The valence population of P in CP⁻ from density matrices under an energy cap

CP⁻ has a bond of 1.60 Å, with z pointing from C to P. Ĥ is the Coulomb Hamiltonian of 10 electrons (12 more are frozen) in 8 orbitals: 5σ² 6σ² 7σ² 2π⁴ of Hartree–Fock (RHF) in aug-cc-pVDZ, and the 3 virtual combinations closest to the STO-3G space. Its rounded integrals define a finite-basis problem, not the continuum one. Energies are in mEh, with totals counted from E(RHF) = −378.538 Eh. The Fock levels are 5σ −696 (52% on C), 6σ −337 (63% on P), 7σ −161 (68% on C), 2π −128 (62% on P), 3π 449 (62% on C) and 8σ 862 (57% on P). Percentages are uncertified weights of orbitals on atoms and, below, of vectors in excitations i → a of the RHF determinant (only the largest are listed).

ψ is the lowest of 328 ¹A₁ states (in C₂v), and A is the valence population of P, the number of electrons in its atomic orbitals. Operators are projected on these states. Atomic orbitals are the valence STO-3G functions, projected on the active orbitals and Löwdin-orthogonalized. Enclose ⟨A⟩ in ψ by semidefinite programs over the 352 elements of the one- and two-electron density matrices, given the electron number N, the spin S and an upper bound U on the energy. Bounds are rounded outwards. Widths are taken from the printed bounds; other table entries, intermediate steps and diagnostics use unrounded values.

The one-electron matrix of A has the rounded eigenvalues 0 (×4), 1 (×4). Filling the unrounded ones from either end with 5 pairs gives A₋ = 2 ≤ A ≤ A₊ = 8. Shell by shell, RHF gives 2×0.4807 (5σ) + 2×0.6351 (6σ) + 2×0.3201 (7σ) + 4×0.6204 (2π) ≈ 5.353. Every state has ⟨O†O⟩ ≥ 0 for O ~ aa (D), a†a† (Q) and a†a (G), and ⟨O†O + OO†⟩ ≥ 0 for aaa (T1) and a†aa (T2). For O ~ a†a that keep its spin and spatial symmetry, the eigenstate ψ also obeys 8 Brillouin equations ⟨[Ĥ, O]⟩ = 0 (B) and, being the lowest, stability, ⟨[O†, [Ĥ, O]]⟩ ≥ 0 (St). So ⟨A⟩ lies between the extremes of A over all density matrices that pass these tests and have ⟨Ĥ⟩ ≤ U; no gap is needed. With U = −93.81, from full CI, verified dual solutions give these intervals, whose widths are in units of 0.0526, the distance from RHF's 5.3533 to the uncertified true 5.3007:
conditions | largest block | seconds | energy ≥ | ⟨A⟩ | width
D and occupations ≤ 2 | 16 | 0.16 | −4193 | [2.19, A₊] | 110
DQ | 16 | 0.19 | −521 | [4.10, 6.21] | 40
DQG | 24 | 0.32 | −101.5 | [5.11, 5.49] | 7.2
DQG + B | 24 | 0.31 | −101.5 | [5.254, 5.340] | 1.6
DQG + T1 + T2 | 160 | 6.2 | −94.38 | [5.24, 5.35] | 2.1
DQG + T1 + T2 + B | 160 | 5.9 | −94.38 | [5.289, 5.311] | 0.42

B removes 77% of the DQG width. It cannot raise the energy bound, since the relaxed set is closed under orbital rotations. T1 and T2 take the distance from that bound to U from 7.69 to 0.57, for which a square-root law predicts a width of 0.38×√(0.57/7.69) ≈ 0.10; it is 0.11. Keeping occupations between 0 and 2, DQG + B gives [5.246, 5.346] without D, [5.17, 5.40] without Q and [4.66, 5.65] without G.

On states of this N and S, with the squares O†O sorted by O's spin, the DQG certificates read, with rounded multipliers, A − 5.11 ⪰ 0.0120(U − Ĥ) + squares, whose mean in ψ includes 76% from singlet G, 10% from singlet Q and 7.8% from triplet G; and 5.49 − A ⪰ 0.0120(U − Ĥ) + squares, whose mean in ψ includes 69% from singlet G, 12% from singlet Q and 10% from triplet G. DQG's extreme one-electron density matrices (uncertified) differ most in:
element | of A | at the minimum | in ψ | at the maximum
2π–3π | 0.485 | −0.108 | −0.030 | 0.049
5σ–8σ | 0.407 | −0.014 | 0.014 | 0.044
2π (one orbital) | 0.62 | 1.928 | 1.945 | 1.941
3π (one orbital) | 0.38 | 0.085 | 0.064 | 0.073
The minimum has |⟨[Ĥ, O]⟩| = 150 for the rotation of 2π into 3π, and a violated doublet T2 condition, led by a†(2π) a(2π) a(3π). The maximum has |⟨[Ĥ, O]⟩| = 150 for the rotation of 2π into 3π, and a violated doublet T2 condition, led by a†(2π) a(2π) a(3π).

Looser caps give these intervals, beside the extremes over genuine states under the same cap:
cap U | all ¹A₁ states (uncertified) | DQG | DQG + B | DQG + B + St
none | – | [A₋, A₊] | [2.11, 7.71] | [3.89, 6.36]
0 (RHF) | [4.66, 5.95] | [4.63, 5.97] | [5.08, 5.49] | [5.08, 5.49]
−86.6 (CISD) | [5.12, 5.48] | [5.04, 5.56] | [5.23, 5.36] | [5.23, 5.36]
−93.81 (full CI) | [5.294, 5.307] | [5.11, 5.49] | [5.254, 5.340] | [5.254, 5.340]

Under the RHF and CISD caps, DQG + B gives a narrower interval than perfect knowledge of which density matrices belong to states would. With no cap, B and St leave 41% of DQG's interval, and B alone 93%. The RHF value, 5.3533, is first excluded by DQG + B, and DQG + T1 + T2 + B proves that correlation in this space lowers ⟨A⟩ by 0.042 to 0.065. The net charge on P, 5 − ⟨A⟩, lies in [−0.311, −0.289].